Is there a bond in the 6gδg state of Li₂⁵⁺?

An electron in ℝ³ has H = −½Δ − 3/r_A − 3/r_B in atomic units, with A and B fixed R apart. In ξ = (r_A+r_B)/R and η = (r_B−r_A)/R, the level that becomes 6g in the united atom, 6gδg, has axial angular momentum m = 2, one node in ξ and 2 nodes in η. With its energy E(R), does W = E + 9/R have a well, or dip under its limit at infinite R?

Bounds are rounded outwards (lower ones down, upper ones up), with distances after "good to" rounded up. The percentage and the limit on t come from the printed numbers, and are rounded down.

At large R, 6gδg becomes the symmetric pair of n = 5 parabolic states with n₁ = 1, n₂ = 1, at −9/50. There W ≈ −9/50 + 6/R + 100/R³ (uncertified), which repels at long range through the charges 3 and 2 of the fragments.

With E = −2p²/R², 2r_Ar_B(H−E) is the sum of X = −∂(ξ²−1)∂ + 4/(ξ²−1) + p²(ξ²−1) − 6Rξ on ξ > 1 and Y = −∂(1−η²)∂ + 4/(1−η²) + p²(1−η²) on |η| < 1. X's second eigenvalue α and Y's third β grow with p and cancel at the level, so 6gδg lies above a trial energy exactly when α + β > 0 there. On Laguerre and Legendre series, X and Y are diagonal plus a sum of squares. Dropping the squares beyond a cut gives exact floors under α and β, and zeroing the coefficients beyond it gives ceilings. At R = 18, cuts at N Laguerre and L Legendre terms of the right parity give:
N | L | W ≥ | W ≤ | above −9/50?
3 | 3 | 0.119 | 0.154 | yes
4 | 4 | 0.145 | 0.150 | yes
4 | 5 | 0.149 | 0.150 | yes

By the virial theorem the product RE falls as R grows, with slope −⟨−½Δ⟩. So a floor under E at R keeps W ≥ −9/50 inwards as far as (RE + 9)/(−9/50). From R = 150:
E(150) ≥ −0.2, so RW ≥ 150×(−0.2) + 9 = −21, good to 117.
E(117) ≥ −0.206, so RW ≥ 117×(−0.206) + 9 = −15.102, good to 84.
E(84) ≥ −0.216, so RW ≥ 84×(−0.216) + 9 = −9.144, good to 51.
E(51) ≥ −0.239, so RW ≥ 51×(−0.239) + 9 = −3.189, good to 18.
E(18) ≥ −0.351, so RW ≥ 18×(−0.351) + 9 = 2.682, which isn't negative.
These 5 steps (30 ms) prove W ≥ −9/50 for all R ≤ 150. They exclude neither a well above −9/50 nor one beyond 150. The 6/R alone would allow steps of 6/(9/50) ≈ 33.3; the first is 33, and the shortest but the last 33.

At R = 18, E ≤ −0.3504 lies at least 0.17 under −9/50, which is at least 34% of the repulsion 9/18. Multiplying both charges by t and dividing R by t multiplies E by t² and the repulsion by t³, so 6gδg would dip under its limit for t < 0.34.